Two strictly correlated electrons in a triple dot

In the continuous plane, the density ρ is a sum of normalized Gaussians ∝ exp(−a|r − R|²) with centres R on the z axis: weight 0.5 with a = 1 at z = 0, weight 1 with a = 2 at z = 4 and weight 0.5 with a = 1 at z = 5.5. At distance d the two electrons repel with 1/d. V is the least mean repulsion of any plan, a joint distribution of their positions with density ρ.

Bounds on V are rounded outwards (lower ones down, upper ones up). Percentages come from the printed numbers.

Let s be the distance from the z axis. Each electron has ⟨z⟩ = 3.375, a variance of 4.55 in z, and ⟨s²⟩ = 0.375. The mean d² is at most 4(4.55 + 0.375), which would need a fixed centre of mass. As 1/d is falling and convex in d², V ≥ 0.225, which misses by 31% of V (in percentages, the best upper bound below stands for V). Independent electrons would repel by 0.883 (uncertified).

Putting them on opposite sides of the axis keeps ρ and maximizes d² = (z − z′)² + (s + s′)², which leaves a transport problem in the half-plane of (z, s). On a mesh, a plan that pairs cells gives an upper bound. A bilinear Kantorovich potential with u(r) + u(r′) ≤ 1/d everywhere gives V ≥ ∫ρu. Both allow for the curvature of 1/d, at most 2/d³, inside the cells, and for the density beyond the mesh.
cells | V ≥ | V ≤ | gap/V | time
18×6 | 0.282 | 0.332 | 15% | 0.3 s
30×10 | 0.3173 | 0.3270 | 3.0% | 0.5 s
48×16 | 0.32275 | 0.32552 | 0.85% | 3 s
72×24 | 0.32400 | 0.32508 | 0.33% | 30 s
108×36 | 0.32444 | 0.32489 | 0.14% | 310 s

Moving the dots, with their shapes fixed (72×24 cells):
centres | V ≥ | V ≤
0, 1, 1.375 | 0.5864 | 0.5887
0, 2, 2.75 | 0.4647 | 0.4664
0, 6, 8.25 | 0.2473 | 0.2481

The rest is uncertified, from the finest mesh. For an electron at a given z, the table has the density per unit length, the mean number to its left, its partner's mean position and distance, u on and off the axis, and half the Hartree potential on the axis, which an independent partner would give. Only the potentials' slopes are comparable.
z | per length | number to the left | partner's z | distance | u, s = 0 | u, s = 0.5 | ½v_H
−1 | 0.10 | 0.04 | 4.0 | 5.1 | −0.141 | −0.142 | 0.43
0 | 0.28 | 0.25 | 4.3 | 4.5 | −0.096 | −0.098 | 0.61
1 | 0.10 | 0.46 | 4.8 | 3.9 | −0.038 | −0.042 | 0.51
2 | 0.01 | 0.50 | 5.0 | 3.1 | 0.043 | 0.036 | 0.47
3 | 0.11 | 0.52 | 5.1 | 2.3 | 0.194 | 0.175 | 0.78
4 | 0.83 | 1.01 | 1.1 | 4.2 | 0.341 | 0.335 | 1.51
5 | 0.33 | 1.60 | 2.6 | 2.8 | 0.288 | 0.270 | 1.03
6 | 0.22 | 1.88 | 3.7 | 2.5 | 0.107 | 0.093 | 0.69

The plan has a correlation coefficient of −0.29 along the axis and −0.78 across it. Its mean d² is 13.0, against the limit of 19.7, and d has mean 3.44 and spread 1.1. With 0.50 electrons below z = 2, both lie on one side of it with probability 0.50; the least possible is 0.50, and independence gives 0.63.